Two-mode Dicke model of 2 qubits with a diamagnetic term

N = 2 qubits with Pauli matrices X, Y, Z couple to two untruncated modes through q = a + a†, q′ = b + b† and y = ΣXᵢ/√N. In units of a's quantum,
H = a†a + 2.25b†b + 0.125ΣZᵢ + 0.25q² + 0.3qy + 0.3q′y.
Enclose the ground energy E over all spin sectors, and ⟨q²⟩.

Bounds are rounded outwards (lower ones down, upper ones up), and product states' energies are rounded up. Gaps come from the printed numbers.

With |A|² = A†A, a†a = |a − a†|²/4 + q²/4 − 1/2, so the commuting coordinates x = (q, q′, y) have the potential xᵀKx/4, with K = [2, 0, 0.6; 0, 2.25, 0.6; 0.6, 0.6, 0]. The qubits' splitting is Δ = 0.25. If their total spin were an oscillator (Holstein–Primakoff), the squared frequencies would be the eigenvalues of diag(1, 2.25, 0.25)(K + diag(0, 0, 0.25)), so z³ − 7.125z² + 10.27390625z + 0.2278125 = 0 and z ≈ −0.0218, 2.04, 5.10. A negative root means that ⟨X⟩ = 0 is unstable at large N, so there is no estimate. A product state with ⟨X⟩ = 0.678, and each mode in its best Gaussian state, gives E ≤ −0.0548. Ritz's method on 9963 permutation-symmetric states about ⟨X⟩ = 0 gives E ≤ −0.1316, a gain of C ≈ 0.0768.

From below, subtract |A|²/4 for one operator A on each mode and each qubit, as if the ground state were a Gaussian in x.
For a: A = (a − a†) + 1.404q − 0.005q′ + 0.383y. Its commutator leaves (1.404 − 1)/2 = 0.202.
For b: A = 1.5(b − b†) − 0.007q + 1.496q′ + 0.374y. Its commutator leaves (2.244 − 2.25)/2 = −0.003.
For a qubit: A = −icY + 0.664(X − y/√2) + (0.165q + 0.107q′ + 0.389y)/√2. Its own X has the weight 0.664 + (0.389 − 0.664)/2 = 0.5265, so c = 0.25/0.5265 ≈ 0.47483 makes the commutator supply 0.125Z. In the sum over the group, Σ(X − y/√N)² = N − y² and its cross terms cancel, so the group costs 2(c² + 0.664²)/4 ≤ 0.3332.
Let W's rows be the linear forms in x that end each A. What is left of K is
K + diag(0, 0, 0.664²) − WᵀW = [0.00151, −0.000163, 0.000701; −0.000163, 0.00051, 0.000788; 0.000701, 0.000788, 0.00301].
That is positive semidefinite, with the nonzero pivots 0.0015, 4.9e-4, 0.0012, so E ≥ 0.202 − 0.003 − 0.3332 = −0.1342.

With more digits, and with parts of W left out:
restriction | lower bound | gap/C | time
no x in the modes' A (adiabatic) | −1.887 | 23 | 10 ms
W diagonal | −0.732 | 7.8 | 20 ms
no q or q′ in the qubits' A | −0.142 | 0.14 | 20 ms
no y in the modes' A | −0.443 | 4.1 | 10 ms
no restriction | −0.1330 | 0.018 | 20 ms

Re-optimized squares give H + 0.05q² ≥ −0.0937 and H − 0.05q² ≥ −0.1753. Subtracting E ≤ −0.1316 and dividing shows 0.758 ≤ ⟨q²⟩ ≤ 0.874 in the ground state, where a's vacuum has 1.

With one thing changed, and C taken afresh in each row:
change | product state's ⟨X⟩ | its energy | oscillator estimate | E | gap/C
mode–qubit couplings × 0.25 | 0 | −0.0428932 | −0.0476476 | [−0.0475907, −0.0475888] | 4.0e-4
× 0.5 | 0 | −0.042893 | −0.063589 | [−0.062390, −0.062350] | 0.0021
× 0.75 | 0 | −0.04289 | −0.10083 | [−0.08954, −0.08923] | 0.0067
× 1.5 | 0.945 | −0.2162 | unstable | [−0.2878, −0.2798] | 0.13
× 2 | 0.983 | −0.495 | unstable | [−0.547, −0.531] | 0.44
each N × 4 | 0.678 | −0.8405 | unstable | [−0.9294, −0.9205] | 0.11
each N × 20 | 0.678 | −5.031 | unstable | [−5.120, −5.081] | 0.78